A one-dimensional cluster A₂BC with contact forces

The real line holds two bosons A of mass 4, one particle B of mass 2 and one particle C of mass 1. H = Σpᵢ²/2mᵢ + Σgᵢⱼδ(xᵢ − xⱼ) over six pairs (ħ = 1), where g(AA) = −2, g(AB) = −1, g(AC) = −4 and g(BC) = 1. Is A₂BC stable, and where is the bottom E of its spectrum?

Decimal bounds, including those on the margin of stability, are rounded outwards (lower ones down, upper ones up). Percentages come from the printed bounds.

A pair of reduced mass μ has the cusp exp(−κ|x|), with κ = −μg: κ(AA) = 2 × 2 = 4, κ(AB) = 1 × 4/3 = 4/3, κ(AC) = 4 × 4/5 = 16/5 and κ(BC) = −1 × 2/3 = −2/3. So A₂ is bound at −½ × 4 × 2 = −4, AB is bound at −½ × 4/3 × 1 = −2/3 and AC is bound at −½ × 16/5 × 4 = −32/5.

Hall–Post: the internal kinetic energy is the sum of the pairs' relative ones with weights (mᵢ + mⱼ)/11, and each weight divides that pair's energy. Dropping the BC repulsion leaves E ≥ −4/(8/11) − 2 × (2/3)/(6/11) − 2 × (32/5)/(5/11) = −16247/450 ≥ −36.1045.

Barta: E is at least the least Hψ/ψ of any positive ψ. The product ψ of the six cusps cancels every δ, and decays in each gap at the rate a = Σκ of the pairs spanning it. With vᵢ = −∂ᵢ ln ψ/mᵢ, the six orderings up to reflection have
ordering | a | v | Hψ/ψ = −Σ½mv² | probability
AABC | 128/15, 136/15, 86/15 | −32/15, −2/15, 5/3, 86/15 | −2048/225 − 8/225 − 25/9 − 3698/225 = −6379/225 | 0.0714
AACB | 128/15, 136/15, 2 | −32/15, −2/15, 106/15, 1 | −2048/225 − 8/225 − 5618/225 − 1 = −2633/75 | 0.2045
ABAC | 128/15, 118/15, 86/15 | −32/15, 1/3, 8/15, 86/15 | −2048/225 − 1/9 − 128/225 − 3698/225 = −5899/225 | 0.0822
ABCA | 128/15, 118/15, 128/15 | −32/15, 1/3, −2/3, 32/15 | −2048/225 − 1/9 − 2/9 − 2048/225 = −4171/225 | 0.0553
ACAB | 128/15, 118/15, 2 | −32/15, 2/3, 22/15, 1 | −2048/225 − 2/9 − 968/225 − 1 = −1097/75 | 0.2357
BAAC | 2, 118/15, 86/15 | −1, −22/15, 8/15, 86/15 | −1 − 968/225 − 128/225 − 3698/225 = −1673/75 | 0.3509
The least value, in AACB, proves E ≥ −2633/75 ≥ −35.1067. The probabilities go as 1/Πa, and averaging with their unrounded values gives E ≤ −23.6589.

The v need not be a gradient. Squaring ∂ᵢ + mᵢvᵢ proves E ≥ −max Σ½mv² whenever the separation speeds of two neighbours, before and after their exchange, add up to at least −2g: 4 for AA, 2 for AB, 8 for AC and −2 for BC. The optimum rounds to this, with v reversed and negated in mirror images.
ordering | v | Σ½mv²
AABC | −2.08, −0.08, 1.8, 5 | 24.4056
AACB | −1.88, 0.12, 5.81, 0.61 | 24.34775
ABAC | −2.08, 0.39, 0.51, 5.49 | 24.39515
ABCA | −2.48, 0.4, −0.6, 2.42 | 24.3536
ACAB | −2.66, −0.21, 2.1, 1.22 | 24.48165
BAAC | −1.03, −1.5, 0.5, 6.05 | 24.36215
In BAAC, for instance, BA has −0.47 + 2.47 = 2 with ABAC, AA has 2 × 2 = 4 and AC has 5.55 + 2.45 = 8 with BACA. Hence E ≥ −24.48165.

For an upper bound, let the rate in a gap depend freely on the two groups that it separates: a = 8.7 for A–ABC, 2 for B–A₂C, 5.8 for C–A₂B, 8.1 for A₂–BC and 8.6 for AB–AC.
ordering | probability | v | Σ½mv² | contacts Σga
AABC | 0.0813 | −2.175, 0.15, 1.15, 5.8 | 27.65 | −17.4 − 8.1 + 5.8 = −19.7
AACB | 0.2358 | −2.175, 0.15, 6.1, 1 | 29.11 | −17.4 − 32.4 + 2 = −47.8
ABAC | 0.0766 | −2.175, 0.05, 0.7, 5.8 | 27.26 | −8.7 − 8.6 − 23.2 = −40.5
ABCA | 0.0511 | −2.175, 0.05, −0.1, 2.175 | 18.93 | −8.7 + 8.6 − 34.8 = −34.9
ACAB | 0.2221 | −2.175, 0.1, 1.65, 1 | 15.91 | −34.8 − 34.4 − 2 = −71.2
BAAC | 0.3331 | −1, −1.65, 0.7, 5.8 | 24.25 | −2 − 17.2 − 23.2 = −42.4
The unrounded entries give E ≤ −23.9173, and sums of 3, 8 and 24 such functions, with identical particles told apart and then symmetrized, give −23.9623, −24.0309 and −24.0563 (1.3 s).

Against E ≤ −24.0563, relative gaps are 50% for Hall–Post, 46% for Barta and 1.4% for the unrounded v, whose bound is −24.3857 (20 ms). Dropping the BC repulsion lowers that to −25.878. Uncertified, the optimum's multipliers (and the trial state) give probability 0.328 (0.328) to BAAC, 0.287 (0.250) to AACB and 0.187 (0.217) to ACAB, the trial state's three likeliest orderings, while ⟨δ⟩ is 5.39 (5.57) for AA, 1.74 (1.76) for AB, 4.45 (4.35) for AC and 1.13 (1.29) for BC.

The same bound on the fragments gives thresholds of at least −23.2854 for B + A₂C, −106/15 for AB + AC, at least −6.4888 for A + ABC, at least −6.4067 for C + A₂B and −4 for A₂ + BC. So A₂BC is stable, by at least 0.7709, or about 3.2% of |E|.